Ten strictly correlated electrons in a dome-shaped dot with a Gaussian core

In the continuous plane, ten electrons have a density ρ that is the sum of a part ∝ exp(−r²), holding 4, and a part ∝ √(1 − r²/100) for r < 10, holding 6. Pairs at distance d repel with w = 1/d − 1/√(d² + 16). V is the least mean repulsion of any plan, a joint distribution of the 10 positions with density ρ.

Bounds on V are rounded outwards (lower ones down, upper ones up), and percentages come from the printed numbers unless stated otherwise.

A first bound uses only ∫r²ρ = 4·1 + 6·40 = 244. As Σ_{i<j} d² = 10Σ|r_i|² − |Σr_i|², the mean d² of the 45 pairs is at most (2/9)·244 ≈ 54.2, and since w is falling and convex in d², V is at least 45 times w at that d²: V ≥ 0.74.

Upper bounds. The mean number N(r) within r is 1, 2, … at r = 0.529, 0.815, 1.13, 1.67, 3.38, 4.87, 6.08, 7.21, 8.35. Cut ρ into 2000 thin annuli of equal weight, deal them into 200 equally likely configurations, optimize each one's angles and rotate it at random. Placing electrons at N(r) = t, 1 + t, 2 + t, … for 0 < t < 1 gives V ≤ 4.8608, the zigzag t, 2 − t, 2 + t, 4 − t, 4 + t, … gives 4.7637, and annealing the deal gives 4.7529 (7 s).

Lower bounds. Suppose w ≥ g = u(r) + u(r′) + Σ_{l≤L} K_l(r, r′) cos lθ at all radii and mutual angles θ, where each kernel K_l is positive semidefinite. Summed over all pairs and self-pairs, its term is a sum of squared multipole moments, which average at least those of ρ (zero for l > 0). So V ≥ 9∫ρu + ½∬ρρK₀ − ½Σ∫ρK_l(r, r). A semidefinite program finds g in 18 radial splines, and interval arithmetic checks it everywhere, lowering it slightly where needed. Gaps to the best plan are relative to its repulsion:
L | unknowns | V ≥ | gap | time | g at r = r′ = 3.4
0 | 171 | 3.5117 | 26% | 3 s | 0.0203
1 | 342 | 4.5622 | 4.0% | 3 s | 0.0442 + 0.0307 cos θ
2 | 513 | 4.7327 | 0.43% | 4 s | 0.0598 + 0.0515 cos θ + 0.0120 cos 2θ
3 | 684 | 4.7452 | 0.16% | 5 s | 0.0648 + 0.0593 cos θ + 0.0175 cos 2θ + 0.0028 cos 3θ
4 | 855 | 4.7457 | 0.15% | 6 s | 0.0649 + 0.0596 cos θ + 0.0179 cos 2θ + 0.0032 cos 3θ + 0.0003 cos 4θ

So 4.7457 ≤ V ≤ 4.7529. What follows is uncertified. In the best plan, multipole fluctuations account for 15% of the unrounded gap (l = 0), 14% (l = 1), 5% (l = 2), 4% (l = 3) and 2% (l = 4). The rest is any other l, w − g on the plan's pairs, and discretization.

The bound's derivative approximates the Kantorovich potential v = δV/δρ; a trap −v would balance the repulsion. The last three columns are averages over the best plan, for an electron at r and for the count within r:
r | N(r) | ρ | v − v(9.5) | outward force | distance to nearest neighbour | count's variance
0.22 | 0.19 | 1.2 | 3.29 | 0.94 | 1.0 | 0.16
0.4 | 0.61 | 1.1 | 3.09 | 1.3 | 1.0 | 0.24
0.7 | 1.59 | 0.81 | 2.64 | 1.6 | 1.0 | 0.24
0.98 | 2.56 | 0.52 | 2.20 | 1.5 | 1.1 | 0.32
1.4 | 3.61 | 0.21 | 1.65 | 1.1 | 1.4 | 0.28
2.4 | 4.50 | 0.032 | 0.864 | 0.51 | 2.1 | 0.25
4.2 | 5.52 | 0.026 | 0.329 | 0.16 | 3.5 | 0.25
5.5 | 6.50 | 0.024 | 0.173 | 0.087 | 4.6 | 0.37
6.6 | 7.46 | 0.022 | 0.0980 | 0.054 | 5.5 | 0.32
7.7 | 8.44 | 0.018 | 0.0495 | 0.035 | 6.6 | 0.29
8.9 | 9.43 | 0.013 | 0.0138 | 0.025 | 6.8 | 0.25
9.5 | 9.82 | 0.0089 | 0 | 0.021 | 6.9 | 0.15

How closely the rounded series for g follow w at r = r′ = 3.4:
θ | w | L = 1 | L = 2 | L = 4
15° | 0.8826 | 0.0739 | 0.1199 | 0.1404
30° | 0.3394 | 0.0708 | 0.1104 | 0.1253
45° | 0.1747 | 0.0659 | 0.0962 | 0.1045
60° | 0.1036 | 0.0596 | 0.0796 | 0.0824
75° | 0.0679 | 0.0521 | 0.0627 | 0.0627
90° | 0.0481 | 0.0442 | 0.0478 | 0.0473
105° | 0.0365 | 0.0363 | 0.0361 | 0.0364
120° | 0.0293 | 0.0289 | 0.0281 | 0.0292
150° | 0.0222 | 0.0176 | 0.0212 | 0.0221
180° | 0.0203 | 0.0135 | 0.0203 | 0.0203

Each program's dual is a relaxed pair distribution. In any plan 10 + 2⟨Σ_{i<j} cos lθ⟩ is a mean square, but these distributions need to keep it nonnegative only for l ≤ L:
l | L = 1 | L = 2 | L = 4 | plan
1 | 0.2 | 0.6 | 0.5 | 0.9
2 | −70 | 0.4 | 0.9 | 0.6
3 | 32 | −46 | 2.5 | 0.8
4 | 73 | 45 | 12 | 16
5 | −20 | −2.6 | 17 | 19
6 | −29 | 36 | 7 | 2.3

Some of the plan's configurations, as radii and angles from the outermost, with their repulsion before rounding:
8.4 at 0°, 6.8 at 69°, 6.6 at 291°, 5.6 at 143°, 5.3 at 217°, 1.7 at 359°, 1.2 at 89°, 1.1 at 272°, 0.88 at 179°, 0.16 at 9°: repulsion 4.96
8.9 at 0°, 7.4 at 74°, 6.2 at 145°, 6.1 at 292°, 4.4 at 217°, 2.2 at 15°, 1.3 at 107°, 1.0 at 290°, 0.72 at 195°, 0.28 at 30°: repulsion 4.82
8.6 at 0°, 8.2 at 150°, 7.5 at 76°, 4.7 at 293°, 4.4 at 216°, 2.0 at 23°, 1.7 at 124°, 0.78 at 304°, 0.71 at 204°, 0.36 at 67°: repulsion 4.75
9.2 at 0°, 8.0 at 154°, 7.5 at 81°, 4.8 at 294°, 4.0 at 218°, 2.5 at 21°, 1.6 at 124°, 0.78 at 304°, 0.64 at 202°, 0.43 at 59°: repulsion 4.65
9.6 at 0°, 8.4 at 169°, 6.5 at 102°, 5.2 at 299°, 3.5 at 222°, 3.3 at 32°, 1.3 at 130°, 0.92 at 311°, 0.55 at 213°, 0.50 at 49°: repulsion 4.62